Building the Kantorovich potential of four electrons on 7 sites of a simple cubic lattice

A finite lattice model has four electrons, at most one per site. The sites are A (0,0,0), B (1,0,0), C (1,1,0), D (0,1,1), E (1,1,1), F (0,2,1), G (1,2,1). The Coulomb pair energy 100/r is rounded to w = 100, 71, 58, 45, 41 at squared distances r² = 1, 2, 3, 5, 6. The mean occupations are ρ = A 0.4, B 0.4, C 0.8, D 0.8, E 0.8, F 0.4, G 0.4. A plan is a mixture of configurations (lists of occupied sites) with these means, and V is the least mean repulsion of any plan. No quantum state with these occupations has less.

The pair energies are
    B   C  D   E   F   G
A 100  71 71  58  45  41
B     100 58  71  41  45
C         71 100  58  71
D            100 100  71
E                 71 100
F                    100

Given any potential u on the sites, call a configuration's repulsion minus its sum of u its net energy. If c is the lowest of the 35 net energies, averaging gives V ≥ c + Σ u_i ρ_i. Start from the Hartree potential Σ_{j≠i} w_ij ρ_j, rounded: u = A 234, B 258, C 257, D 257, E 280, F 258, G 268. The lowest is ABFG, with c = 372 − 234 − 258 − 258 − 268 = −646, so V ≥ −646 + 1042.4 = 396.4.

If every lowest configuration has at most k electrons in a set S, but ρ(S) > k, raising u on S by δ gains δ(ρ(S) − k), until a fuller configuration ties. Each step scans many sets for an S with a large gain. It lists the configurations that are lowest, then one that ties with them soonest and its present net energy.
1. S = CDEG has ρ = 2.8 but gets 1 from ABFG. BEFG has 2 there, at 428 − 258 − 280 − 258 − 268 = −636, so δ = 10. Now u = (234, 258, 267, 267, 290, 258, 278), c = −656, V ≥ 414.4.
2. S = CDEFG has ρ = 3.2 but gets at most 3 from ABFG, BEFG. CDFG has 4 there, at 471 − 267 − 267 − 258 − 278 = −599, so δ = 57. Now u = (234, 258, 324, 324, 347, 315, 335), c = −827, V ≥ 425.8.
3. S = ADE has ρ = 2 but gets 1 from BEFG, CDFG. ACDG has 2 there, at 396 − 234 − 324 − 324 − 335 = −821, so δ = 6. Now u = (240, 258, 324, 330, 353, 315, 335), c = −833, V ≥ 431.8.
4. S = ABCDE has ρ = 3.2 but gets at most 3 from ACDG, BEFG, CDFG. ACDE has 4 there, at 471 − 240 − 324 − 330 − 353 = −776, so δ = 57. Now u = (297, 315, 381, 387, 410, 315, 335), c = −1004, V ≥ 443.2.
5. S = DF has ρ = 1.2 but gets 1 from ACDE, ACDG. CDEF has 2 there, at 500 − 381 − 387 − 410 − 315 = −993, so δ = 11. Now u = (297, 315, 381, 398, 410, 326, 335), c = −1015, V ≥ 445.4.
6. S = B has ρ = 0.4 but gets none from ACDE, ACDG, CDEF. BCDG has 1 there, at 416 − 315 − 381 − 398 − 335 = −1013, so δ = 2. Now u = (297, 317, 381, 398, 410, 326, 335), c = −1015, V ≥ 446.2.
7. S = ABF has ρ = 1.2 but gets 1 from ACDE, ACDG, BCDG, BDEG, CDEF. ACEF has 2 there, at 403 − 297 − 381 − 410 − 326 = −1011, so δ = 4. Now u = (301, 321, 381, 398, 410, 330, 335), c = −1019, V ≥ 447.

The lowest configurations can now be mixed into ρ, and such a plan attains the bound:
probability | configuration | repulsion | sum of u
0.2 | ACDE | 71 + 71 + 58 + 71 + 100 + 100 = 471 | 1490
0.2 | ACEF | 71 + 58 + 45 + 100 + 58 + 71 = 403 | 1422
0.2 | BCDG | 100 + 58 + 45 + 71 + 71 + 71 = 416 | 1435
0.2 | BDEG | 58 + 71 + 45 + 100 + 71 + 100 = 445 | 1464
0.2 | CDEF | 71 + 100 + 58 + 100 + 100 + 71 = 500 | 1519
Hence V = 0.2·471 + 0.2·403 + 0.2·416 + 0.2·445 + 0.2·500 = 447, which is 73.96 below the mean field, Σ_{i<j} w_ij ρ_i ρ_j = 520.96. Relative to that 73.96, the gap was 68% initially, 29% after step 2, 5.1% after step 4 and 1.1% after step 6.

An error in the potential leaves the bound valid, at this price:
change | a lowest configuration | change in c | change in Σ u_i ρ_i | loss
u_C + 5 | ACDE | −5 | 4 | 1
u_C − 5 | BDEG | 0 | −4 | 4
u_D + 5 | ACDE | −5 | 4 | 1
u_D − 5 | ACEF | 0 | −4 | 4
u_E + 5 | ACDE | −5 | 4 | 1
u_E − 5 | ACDG | 0 | −4 | 4
u_A + 5 | ACDE | −5 | 2 | 3
u_A − 5 | BCDG | 0 | −2 | 2